# A lower bound for every wave function made of electron pairs in fixed orbitals: 6 electrons in 5 orbitals of ethyl formate

Ethyl formate (C₃H₆O₂, SMILES CCOC=O, with its heavy atoms numbered from the left). Bond lengths in Å: C1–C2 1.52; C2–H9 1.09. We keep 6 electrons in 5 localized RHF/6-31G orbitals, and freeze the other 34. Filled in the mean field: 1 = σ(C1–C2), 2 = σ(C2–H9), 3 = p(O3). Empty: 4 = σ*(C1–C2), 5 = σ*(C2–H9). Only h_pp and the Coulomb and exchange integrals are kept, as no others matter below.

H = Σ h_pq E_pq + ½ Σ (pq|rs) (E_pq E_rs − δ_qr E_ps), where E_pq = a†_p↑ a_q↑ + a†_p↓ a_q↓. It is defined by these rounded integrals, in millihartree, with h_pq = h_qp and (pq|rs) = (qp|rs) = (rs|pq). Any others are zero.
h11 = −2780, h22 = −2744, h33 = −2387, h44 = −1851, h55 = −1862
(11|11) = 690, (11|22) = 408, (11|33) = 274, (11|44) = 624, (11|55) = 413, (22|22) = 695, (22|33) = 276, (22|44) = 410, (22|55) = 640, (33|33) = 712, (33|44) = 276, (33|55) = 275, (44|44) = 613, (44|55) = 414, (55|55) = 639
(12|12) = 17, (13|13) = 2, (14|14) = 152, (15|15) = 19, (23|23) = 1, (24|24) = 20, (25|25) = 160, (34|34) = 6, (35|35) = 1, (45|45) = 21

Proved bounds are rounded outwards, the gaps between them come from the printed numbers, and a number after “at most” is rounded up. Means, estimates and other approximate numbers below are rounded one at a time, so a list of them can miss its exact total in the last digit, and one that shows as zero may just be small.

Let E be the lowest energy of 6 electrons among states in which each of these orbitals is either empty or doubly occupied (seniority zero). They include perfect pairing, the antisymmetrized geminal power and pair coupled cluster in these orbitals, so a lower bound on E limits the expectation value of H in any of those wave functions.

## Pairs as hard-core bosons

Let b_p = a_p↓ a_p↑ and N_p = b_p†b_p, which is 0 or 1. The b of different orbitals commute, and b_p b_p† = 1 − N_p. On these states
H = Σ_p (2 h_pp + (pp|pp)) N_p + Σ_{p<q} (4 (pp|qq) − 2 K_pq) N_p N_q + Σ_{p<q} K_pq (b_p†b_q + b_q†b_p),
with K_pq = (pq|pq). Count departures from the mean-field state Φ by x_i = 1 − N_i for its filled orbitals and x_a = N_a for its empty ones. Then the first two sums are
D = −9933 + 2180 x1 + 2093 x2 + 1868 x3 + 1795 x4 + 1867 x5 + 1598 x1x2 + 1092 x1x3 − 2192 x1x4 − 1614 x1x5 + 1102 x2x3 − 1600 x2x4 − 2240 x2x5 − 1092 x3x4 − 1098 x3x5 + 1614 x4x5

## A trial state

Moving a pair from i to a raises D by some Δ. If that were the only excitation, it would have the amplitude −t, with t = K/(Δ/2 + √(Δ²/4 + K²)), and would lower the energy by K t. These are the main ones.

| i → a | K | Δ | t | K t |
| --- | --- | --- | --- | --- |
| 1 → 4 | 152 | 1783 | 0.085 | 12.9 |
| 1 → 5 | 19 | 2433 | 0.0078 | 0.1 |
| 2 → 4 | 20 | 2288 | 0.009 | 0.2 |
| 2 → 5 | 160 | 1720 | 0.0922 | 14.8 |
| 3 → 4 | 6 | 2571 | 0.002 | 0.0 |
| 3 → 5 | 1 | 2637 | 0.000 | 0.0 |

Tuning the amplitudes numerically for the lowest energy gives
ψ = exp(−0.08 b4†b1 − 0.01 b5†b1 − 0.01 b4†b2 − 0.09 b5†b2) Φ.
Summing exactly over its 6 configurations gives ⟨x⟩ ≈ (0.006, 0.008, 0.000, 0.006, 0.008). D has the mean −9907.37 and the hops −53.37, both rounded up, so E ≤ −9960.7.

## A nearly linear bound on D

The squares will need a positive multiple of each x, so first get rid of most of D's products. They are large, but they are nearly those of the square of the total charge. With y_i = −x_i and y_a = x_a, the sum Σ y is zero, so we may subtract (Σ λ_p y_p)(Σ y). That takes λ_p + λ_q from the coefficient of each y_p y_q, and λ_p from that of x_p, as x² = x. If every y_p y_q had the same coefficient, taking each λ to be half of it would remove them all. In general we tune the λ numerically for the best final bound, together with the bounds on the products that remain. That tuning allows the square of any combination of the b, or of the b†, and not only the simpler squares in the next section. Tuning the λ, with general squares and nothing rounded, reaches a lower bound of about −9961.0 (computed, not proved). With
λ = (795, 805, 297, 795, 819),
D = −9933 + 1385 x1 + 1288 x2 + 1571 x3 + 1000 x4 + 1048 x5 − 2 x1x2 − 602 x1x4 − 616 x2x5 + 18 x3x5
Keep each positive product k_ia x_i x_a whose filled and empty orbitals are joined by a hop, and drop the other positive products. Bound each negative one by its own x, using x_p (1 − x_q) ≥ 0:
−2 x1x2 ≥ −2 x1, −602 x1x4 ≥ −602 x1, −616 x2x5 ≥ −508 x2 − 108 x5
That leaves
D ≥ −9933 + 781 x1 + 780 x2 + 1571 x3 + 1000 x4 + 940 x5 + 18 x3x5

## Squares that vanish to first order

To first order in its amplitudes, a state like ψ is annihilated by B_i = b_i† + Σ_a t_ia b_a† and by B_a = b_a + Σ_i t_ia b_i. Subtract Σ z_p B_p†B_p from H. Subtract the square of b_i†b_a + t_ia too, with the weight k_ia, which uses up a kept product and costs k_ia t_ia². That removes the hop between i and a exactly if t_ia = K_ia/(z_i + z_a + k_ia). The squares of the B also contain z_p x_p + r_p (1 − x_p), where r_p = Σ_q z_q t_pq², which we round up, and the r are what lowers the bound. A hop c between two filled or two empty orbitals becomes a square when |c| (x_p + x_q) is added, so that is taken from the x too. The z should be as large as all this allows. Subtracting μ Σ y trades the filled orbitals' coefficients against the empty ones'. The numerically tuned value μ = 79 leaves room for
z = (849, 850, 1646, 907, 849)
B1 = b1† + (152/1756) b4† + (19/1698) b5†
B2 = b2† + (20/1757) b4† + (160/1699) b5†
B3 = b3† + (6/2553) b4† + (1/2513) b5†
B4 = b4 + (152/1756) b1 + (20/1757) b2 + (6/2553) b3
B5 = b5 + (19/1698) b1 + (160/1699) b2 + (1/2513) b3

The squares' cross terms also change the hops between two filled or two empty orbitals, to c = K_pq − Σ_s z_s t_ps t_qs. The table below adds up their unrounded sizes for each orbital, and rounds up. The c are about
15.2 for 1–2, 1.8 for 1–3, 0.9 for 2–3, 19.3 for 4–5

| orbital | coefficient of x, with μ | z | r | sizes of its leftover hops | what is left |
| --- | --- | --- | --- | --- | --- |
| 1 | 860 | 849 | 6.91 | 17.1 | 0.81 |
| 2 | 859 | 850 | 7.65 | 16.2 | 0.45 |
| 3 | 1650 | 1646 | 0.01 | 2.8 | 1.21 |
| 4 | 921 | 907 | 6.49 | 19.3 | 1.19 |
| 5 | 861 | 849 | 7.65 | 19.3 | 0.35 |

No leftover is negative. The terms k t² add up to at most 0.01. Hence E ≥ −9933 − 6.91 − 7.65 − 0.01 − 6.49 − 7.65 − 0.01 = −9961.72.

The lower bound is at most 1.1 below the upper bound. Evaluating each nonnegative part in ψ shows where that slack lies.

| part | slack |
| --- | --- |
| the squares for the filled orbitals | 0.1 |
| the squares for the empty orbitals | 0.1 |
| the squares for the leftover hops | 0.6 |
| the squares of the b_i†b_a + t | 0.0 |
| the products that were dropped or bounded | 0.1 |
| the leftover terms in x, and rounding | 0.1 |
| rounding of the total and of the rows above | 0.1 |

We also tried paying for the hops 1–2 and 4–5 with squares of B_p + B_q, for an estimated gain of up to 0.79. But rounding the new amplitudes left small hops that cost about 0.33, and in all the bound rose by only about 0.33, so we stay with the simpler proof. That try skipped any hop whose estimate was under 5% of the largest.

## Testing a natural-orbital functional

Piris's functional PNOF7 prescribes the means of x_p x_q and b_p†b_q directly, without a wave function. Pair the orbitals as 1–4 and 2–5, and let φ_p = √(⟨x_p⟩(1 − ⟨x_p⟩)). The two orbitals of a pair are excited together, with ⟨b_i†b_a⟩ = −φ_i. Orbitals of different pairs are excited independently, and yet have ⟨b_p†b_q⟩ = −φ_p φ_q. With ⟨x⟩ = 0.008 and 0.009 for the pairs, which is near its minimum, and 0 for any other orbital, its energy is about −9961.9. That is very close to the proved bound, so we draw no conclusion from it.

## Result

So, rounding outwards, −9961.8 ≤ E ≤ −9960.7 is proved for this Hamiltonian. The window is 1.1 millihartree wide, against the 27.7 by which the upper bound lies below the mean-field determinant. Diagonalizing in floating point gives E ≈ −9960.9, which isn't part of the proof.

# The same method for one C–H σ bond and one C–S σ bond of the cation C[SH2+] with its H3–C–S–H6 dihedral at 0°

The cation CH₅S⁺ (SMILES C[SH2+]), turned about its C–S bond so that the dihedral H3–C–S–H6 is 0° (from 47°). Bond lengths in Å: C–S 1.82; C–H4 1.09. We keep 4 electrons in 4 localized RHF/cc-pVDZ orbitals, and freeze the other 22. Filled in the mean field: 1 = σ(C–S), 2 = σ(C–H4). Empty: 3 = σ*(C–S), 4 = σ*(C–H4).

H = Σ h_pq E_pq + ½ Σ (pq|rs) (E_pq E_rs − δ_qr E_ps), where E_pq = a†_p↑ a_q↑ + a†_p↓ a_q↓. It is defined by these rounded integrals, in units of 5 millihartree, with h_pq = h_qp and (pq|rs) = (qp|rs) = (rs|pq). Any others are zero.
h11 = −463, h22 = −471, h33 = −328, h44 = −291, h12 = −27, h13 = −42, h14 = −9, h23 = −11, h24 = −29, h34 = −8
(11|11) = 122, (11|22) = 76, (11|33) = 103, (11|44) = 73, (22|22) = 140, (22|33) = 83, (22|44) = 127, (33|33) = 103, (33|44) = 81, (44|44) = 126
(12|12) = 3, (13|13) = 24, (14|14) = 3, (23|23) = 5, (24|24) = 30, (34|34) = 4
(11|12) = 5, (11|13) = 3, (11|14) = 1, (11|23) = 6, (11|24) = 15, (11|34) = 2, (22|12) = 3, (22|13) = 21, (22|14) = 5, (22|23) = 1, (22|24) = 1, (22|34) = 1, (33|12) = 3, (33|13) = 13, (33|23) = 3, (33|24) = 19, (44|12) = 1, (44|13) = 21, (44|14) = 4, (44|24) = −4
(12|13) = 1, (12|14) = 2, (12|23) = 3, (12|24) = 2, (12|34) = 3, (13|14) = 1, (13|24) = 8, (13|34) = −1, (14|23) = 2, (14|24) = −1, (14|34) = 3, (23|24) = 1, (23|34) = 4, (24|34) = −1

Let E be the lowest energy of 4 electrons among states in which each of these orbitals is either empty or doubly occupied (seniority zero).

## Pairs as hard-core bosons

On these states
H = Σ_p (2 h_pp + (pp|pp)) N_p + Σ_{p<q} (4 (pp|qq) − 2 K_pq) N_p N_q + Σ_{p<q} K_pq (b_p†b_q + b_q†b_p),
with K_pq = (pq|pq). Count departures from the mean-field state Φ by x_i = 1 − N_i for its filled orbitals and x_a = N_a for its empty ones. Then the first two sums are
D = −1308 + 506 x1 + 504 x2 + 133 x3 + 278 x4 + 298 x1x2 − 364 x1x3 − 286 x1x4 − 322 x2x3 − 448 x2x4 + 316 x3x4

## A trial state

| i → a | K | Δ | t | K t |
| --- | --- | --- | --- | --- |
| 1 → 3 | 24 | 275 | 0.0866 | 2.08 |
| 1 → 4 | 3 | 498 | 0.006 | 0.02 |
| 2 → 3 | 5 | 315 | 0.016 | 0.08 |
| 2 → 4 | 30 | 334 | 0.089 | 2.67 |

Tuning the amplitudes numerically for the lowest energy gives
ψ = exp(−0.09 b3†b1 − 0.01 b3†b2 − 0.09 b4†b2) Φ.
Summing exactly over its 5 configurations gives ⟨x⟩ ≈ (0.008, 0.008, 0.008, 0.008). D has the mean −1303.075 and the hops −9.727, both rounded up, so E ≤ −1312.80.

## A nearly linear bound on D

With y_i = −x_i and y_a = x_a, the sum Σ y is zero, so we may subtract (Σ λ_p y_p)(Σ y). Tuning the λ, with general squares and nothing rounded, reaches a lower bound of about −1312.83 (computed, not proved). With
λ = (117, 181, 147, 169),
D = −1308 + 389 x1 + 323 x2 − 14 x3 + 109 x4 − 100 x1x3 + 6 x2x3 − 98 x2x4
Keep each positive product k_ia x_i x_a whose filled and empty orbitals are joined by a hop, and drop the other positive products. Bound each negative one by its own x, using x_p (1 − x_q) ≥ 0:
−100 x1x3 ≥ −100 x1, −98 x2x4 ≥ −98 x4
That leaves
D ≥ −1308 + 289 x1 + 323 x2 − 14 x3 + 11 x4 + 6 x2x3

## Squares that vanish to first order

Subtract Σ z_p B_p†B_p from H. Subtract the square of b_i†b_a + t_ia too, with the weight k_ia, which uses up a kept product and costs k_ia t_ia². That removes the hop between i and a exactly if t_ia = K_ia/(z_i + z_a + k_ia). The numerically tuned value μ = −152 leaves room for
z = (135.4, 169.6, 135.4, 160.7)
B1 = b1† + (24/270.8) b3† + (3/296.1) b4†
B2 = b2† + (5/311) b3† + (30/330.3) b4†
B3 = b3 + (24/270.8) b1 + (5/311) b2
B4 = b4 + (3/296.1) b1 + (30/330.3) b2

The squares' cross terms also change the hops between two filled or two empty orbitals, to c = K_pq − Σ_s z_s t_ps t_qs. The table below adds up their unrounded sizes for each orbital, and rounds up. The c are about
2.66 for 1–2, 3.63 for 3–4

| orbital | coefficient of x, with μ | z | r | sizes of its leftover hops | what is left |
| --- | --- | --- | --- | --- | --- |
| 1 | 137 | 135.4 | 1.081 | 2.66 | 0.021 |
| 2 | 171 | 169.6 | 1.361 | 2.66 | 0.101 |
| 3 | 138 | 135.4 | 1.108 | 3.64 | 0.068 |
| 4 | 163 | 160.7 | 1.414 | 3.64 | 0.074 |

No leftover is negative. The terms k t² add up to at most 0.002. Hence E ≥ −1308 − 1.081 − 1.361 − 1.108 − 1.414 − 0.002 = −1312.966.

The lower bound is at most 0.17 below the upper bound.

| part | slack |
| --- | --- |
| the squares for the filled orbitals | 0.02 |
| the squares for the empty orbitals | 0.02 |
| the squares for the leftover hops | 0.11 |
| the squares of the b_i†b_a + t | 0.00 |
| the products that were dropped or bounded | 0.00 |
| the leftover terms in x, and rounding | 0.01 |
| rounding of the total and of the rows above | 0.01 |

## Putting the other hops to work

A hop K between two filled or two empty orbitals was paid for by the plain square of b_p + b_q or its adjoint, which doesn't vanish on ψ. Use the square of B_p + B_q instead. It pays for part of the main hops as well, and should win back up to about K Σ_s (t_ps + t_qs)².

| hop | K | estimated gain |
| --- | --- | --- |
| 1–2 | 3 | 0.06 |
| 3–4 | 4 | 0.08 |

Do this for 1–2 and 3–4. So subtract Σ Z_pq B_p†B_q, where the matrix Z has z on its diagonal and these K off it, and is positive definite. The amplitudes must now solve Σ_j Z_ij t_ja + Σ_b t_ib Z_ba + k_ia t_ia = K_ia, and r_p = Σ t_pq Z_qs t_sp. With μ = −151, take
z = (138.7, 172.9, 137.7, 163)
B1 = b1† + 0.0866 b3† + 0.0079 b4†
B2 = b2† + 0.0138 b3† + 0.0891 b4†
B3 = b3 + 0.0866 b1 + 0.0138 b2
B4 = b4 + 0.0079 b1 + 0.0891 b2

The squares' cross terms also change the hops between two filled or two empty orbitals, to c = K_pq − Z_pq − Σ t_ps Z_su t_uq. The table below adds up their unrounded sizes for each orbital, and rounds up. The c are about
−0.31 for 1–2, −0.33 for 3–4

| orbital | coefficient of x, with μ | z | r | sizes of its leftover hops | what is left |
| --- | --- | --- | --- | --- | --- |
| 1 | 138 | 138.7 | 1.049 | 0.32 | 0.029 |
| 2 | 172 | 172.9 | 1.331 | 0.32 | 0.111 |
| 3 | 137 | 137.7 | 1.081 | 0.34 | 0.041 |
| 4 | 162 | 163 | 1.386 | 0.34 | 0.046 |

No leftover is negative. Rounding the amplitudes leaves hops between filled and empty orbitals whose sizes add up to at most 0.035. The terms k t² add up to at most 0.002. Hence E ≥ −1308 − 1.049 − 1.331 − 1.081 − 1.386 − 0.035 − 0.002 = −1312.884.

The lower bound is at most 0.09 below the upper bound.

| part | slack |
| --- | --- |
| the squares for the filled orbitals | 0.01 |
| the squares for the empty orbitals | 0.01 |
| the squares for the leftover hops | 0.01 |
| the squares of the b_i†b_a + t | 0.00 |
| the products that were dropped or bounded | 0.00 |
| the leftover terms in x, and rounding | 0.04 |
| rounding of the total and of the rows above | 0.02 |

## Testing a natural-orbital functional

Piris's functional PNOF7 prescribes the means of x_p x_q and b_p†b_q directly, without a wave function. Pair the orbitals as 1–3 and 2–4, and let φ_p = √(⟨x_p⟩(1 − ⟨x_p⟩)). With ⟨x⟩ = 0.008 and 0.009 for the pairs, which is near its minimum, and 0 for any other orbital, its energy is about −1312.99. That is below the bound, so no paired state has these means, and some part of the proof must be negative for them.

| part | value for PNOF7 |
| --- | --- |
| the squares for the filled orbitals | −0.07 |
| the squares for the empty orbitals | −0.10 |
| the squares for the leftover hops | 0.02 |
| the squares of the b_i†b_a + t | 0.00 |
| the products that were dropped or bounded | 0.00 |
| the leftover terms in x, and rounding | 0.04 |

## Is the true ground state paired?

Now allow any state, and let E′ be the lowest energy of all. Diagonalizing numerically gives E′ ≈ −1313.410. That is below the lower bound on E, which suggests that the answer is no, but isn't a proof.

H is small enough to diagonalize numerically, so we use the ground state and its energy to choose a short trial state, allowing up to six configurations and 20 determinants in all. For an upper bound, mix these configurations, where |2200⟩ means a†_1↑ a†_1↓ a†_2↑ a†_2↓ acting on the vacuum, and so on:
φ1 = |2200⟩
φ2 = |2002⟩
φ3 = |0220⟩
φ4 = |↑↑↓↓⟩ + |↑↓↑↓⟩ − 2|↑↓↓↑⟩ − 2|↓↑↑↓⟩ + |↓↑↓↑⟩ + |↓↓↑↑⟩
φ5 = |2020⟩
The determinant |2200⟩ has the energy −2·463 − 2·471 + 122 + 140 + 4·76 − 2·3 = −1308. By the Slater–Condon rules, the lower triangle of ⟨φi|H + 1308|φj⟩ is
φ1: 0
φ2: 30, 334
φ3: 24, 0, 275
φ4: −48, −30, −30, 3846
φ5: 5, 4, 3, 18, 315
Take ψ′ = 100 φ1 − 9 φ2 − 8 φ3 + φ4 − φ5. Then ⟨ψ′|H + 1308|ψ′⟩ = −53081 and ⟨ψ′|ψ′⟩ = 10158, so E′ ≤ −1308 − 53081/10158 ≤ −1313.22.

That is below the bound on E, so every paired wave function in these orbitals misses the true energy by at least 0.33.

## Result

So, rounding outwards, −1312.89 ≤ E ≤ −1312.80 is proved for this Hamiltonian. The window is 0.09 wide (about 0.45 millihartree), against the 4.8 by which the upper bound lies below the mean-field determinant. Diagonalizing in floating point gives E ≈ −1312.82, which isn't part of the proof.